Lower bounds from smaller clusters, for a negative biexciton with hole masses 3 and 1 and electron masses 10, 10 and 1

Five point charges move in continuous three-dimensional space, with H = Σ pᵢ²/2mᵢ + Σᵢ<ⱼ qᵢqⱼ/rᵢⱼ and ħ = 1. Particles 1 to 5 have charges −1, −1, +1, +1, −1 and masses 10, 10, 3, 1, 1. E is the bottom of the spectrum, at zero total momentum, with identical particles symmetric in space. Labels such as 13 name groups of particles. Bound E by splitting H.

Bounds are rounded outwards (lower ones down, upper ones up). Gaps, and percentages of them, come from the printed numbers.

If H is split into pieces, E is at least the sum of their ground energies. An attraction −g/r with kinetic energy νk²/2, where the momentum k is conjugate to the separation, has the ground energy −g²/(2ν). An isolated pair has ν = 1/mᵢ + 1/mⱼ:
attracting pairs | g | ν | energy alone
13, 23 | 1 | 13/30 | −15/13
14, 24 | 1 | 1.1 | −5/11
35 | 1 | 4/3 | −0.375
45 | 1 | 2 | −0.25

Drop the repulsions (12, 15, 25, 34) and divide each particle's kinetic energy equally among its attractions. Rounded down, the pairs get ν₁₃ = ν₂₃ = 0.1611; ν₁₄ = ν₂₄ = 0.3833; ν₃₅ = 11/18; ν₄₅ = 5/6, so E ≥ −½[2 × 1/0.1611 + 2 × 1/0.3833 + 1/(11/18) + 1/(5/6)] ≥ −10.2345. Better, particle 1 gives all to 13; 2 gives all to 23; 3 gives 0.5 to 13 and 0.5 to 23; 4 gives 0.5 to 14 and 0.5 to 24; 5 gives 0.5 to 35 and 0.5 to 45. Then ν₁₃ = ν₂₃ = 4/15; ν₁₄ = ν₂₄ = ν₃₅ = ν₄₅ = 0.5, and E ≥ −½[2 × 1/(4/15) + 4 × 1/0.5] = −7.7500.

At zero total momentum p₁ can be eliminated, and any combination Σcₙpₙ with cⱼ − cᵢ = 1 (and c₁ = 0) is conjugate to the separation of i and j. A semidefinite program picks
k₁₃ = 0.5p₂ + p₃ + 0.323p₄ + 0.459p₅, ν₁₃ = 0.332
k₁₄ = 0.172p₂ + 0.111p₃ + p₄ + 0.254p₅, ν₁₄ = 0.567
k₂₃ = −0.5p₂ + 0.5p₃ − 0.177p₄ − 0.041p₅, ν₂₃ = 0.332
k₂₄ = −0.172p₂ − 0.061p₃ + 0.828p₄ + 0.082p₅, ν₂₄ = 0.567
k₃₅ = −0.104p₃ + 0.08p₄ + 0.896p₅, ν₃₅ = 0.757
k₄₅ = 0.021p₃ − 0.332p₄ + 0.668p₅, ν₄₅ = 0.85
To three decimals, Σνk² is 0.2p₂² + 0.433p₃² + 1.099p₄² + 1.098p₅² + 0.2p₂·p₃ + 0.2p₂·p₄ + 0.2p₂·p₅ + 0.2p₃·p₄ + 0.2p₃·p₅ + 0.2p₄·p₅, and twice the kinetic energy is 0.2p₂² + 0.433p₃² + 1.1p₄² + 1.1p₅² + 0.2p₂·p₃ + 0.2p₂·p₄ + 0.2p₂·p₅ + 0.2p₃·p₄ + 0.2p₃·p₅ + 0.2p₄·p₅. Unrounded, the latter minus the former is positive semidefinite. So E ≥ −½[2 × 1/0.332 + 2 × 1/0.567 + 1/0.757 + 1/0.85] ≥ −6.0245.

A triple can also keep part of a repulsion. Each takes a positive part of the kinetic form, which fixes its three ν (rounded here, with their shares of the isolated values; the rest of each is spent in triples that lack that pair). Its energy is at least inf (hφ)/φ for its Hamiltonian h and any φ > 0 (Barta). Here log φ is a polynomial of 255 terms in compactified distances, and Bernstein expansions verify the infimum. With optimized shares:
134 (and likewise 234): potential −0.25/r₁₃ − 0.45/r₁₄ + 0.46/r₃₄, with ν₁₃ = 0.09717 (22%), ν₁₄ = 0.31482 (29%), ν₃₄ = 0.06409 (4.8%). Its pair 14 alone would have −0.3216, and the triple is above −0.32563.
123: potential −0.58/r₁₃ − 0.58/r₂₃ + 0.7/r₁₂, with ν₁₃ = 0.2480 (57%), ν₂₃ = 0.2480 (57%), ν₁₂ = 0.0033 (1.7%). Its pair 13 alone would have −0.6782, and the triple is above −0.68175.
135 (and likewise 235): potential −0.17/r₁₃ − 0.47/r₃₅ + 0.48/r₁₅, with ν₁₃ = 0.06807 (16%), ν₃₅ = 0.52029 (39%), ν₁₅ = 0.21198 (19%). Its pair 35 alone would have −0.2123, and the triple is above −0.21530.
124: potential −0.24/r₁₄ − 0.24/r₂₄ + 0.3/r₁₂, with ν₁₄ = 0.2152 (20%), ν₂₄ = 0.2152 (20%), ν₁₂ < 0.0001. Its pair 14 alone would have −0.1338, and the triple is above −0.13483.
145 (and likewise 245): potential −0.31/r₁₄ − 0.465/r₄₅ + 0.52/r₁₅, with ν₁₄ = 0.2605 (24%), ν₄₅ = 0.5862 (29%), ν₁₅ = 0.0651 (5.9%). Its pair 45 alone would have −0.1844, and the triple is above −0.18527.
345: potential −0.06/r₃₅ − 0.07/r₄₅ + 0.08/r₃₄, with ν₃₅ = 0.08581 (6.4%), ν₄₅ = 0.11668 (5.8%), ν₃₄ = 0.00237 (0.18%). Its pair 45 alone would have −0.02100, and the triple is above −0.02125.
So E ≥ −2 × 0.32563 − 0.68175 − 2 × 0.21530 − 0.13483 − 2 × 0.18527 − 0.02125 ≥ −2.2903.

From above, 300 correlated Gaussians give E ≤ −1.7002, in ball arithmetic. Relative to that energy:
pieces | E ≥ | gap | seconds
pairs, equal shares | −10.2345 | 502% | –
pairs, tuned shares | −7.7500 | 356% | –
pairs, mixed momenta | −6.0245 | 254% | 0.03
triples | −2.2903 | 35% | 120
Thus −2.2903 ≤ E ≤ −1.7002, from the row for triples. Triples close 86% of the gap that pairs leave.

The rest is uncertified. The triples' own trial energies add up to −2.2699, so up to about 3.5% of their gap comes from bounding them, and the rest from the splitting. With the repulsions dropped, the best triples would give about −5.79. In the Gaussian state the repulsion is 0.879 (12), 0.00992 (15, 25) and 0.653 (34), or 36% of the pairs' gap of 4.3243. Each triple's mean in that state exceeds its bound. The last column is the loss, relative to |E|, of the best splitting without that triple and its copies.
triple | mean | excess, over all copies | loss without it
134 (×2) | −0.23117 | 0.18892 | 27%
123 | −0.64296 | 0.03879 | 54%
135 (×2) | −0.16460 | 0.10140 | 17%
124 | −0.02825 | 0.10658 | 9.7%
145 (×2) | −0.14499 | 0.08056 | 22%
345 | 0.05248 | 0.07373 | 0.54%

The relaxations' optimal ⟨1/r⟩, beside the Gaussian state's:
pairs | coupling | pairs' optimum | triples' optimum | Gaussians
12 | +1 | dropped | 0.29 | 0.879
13, 23 | −1 | 3.01 | 1.3 | 1.67
14, 24 | −1 | 1.76 | 0.73 | 0.799
15, 25 | +1 | dropped | not resolved | 0.00496
34 | +1 | dropped | 0.053 | 0.653
35 | −1 | 1.32 | 0.43 | 0.00496
45 | −1 | 1.18 | 0.30 | 0.00496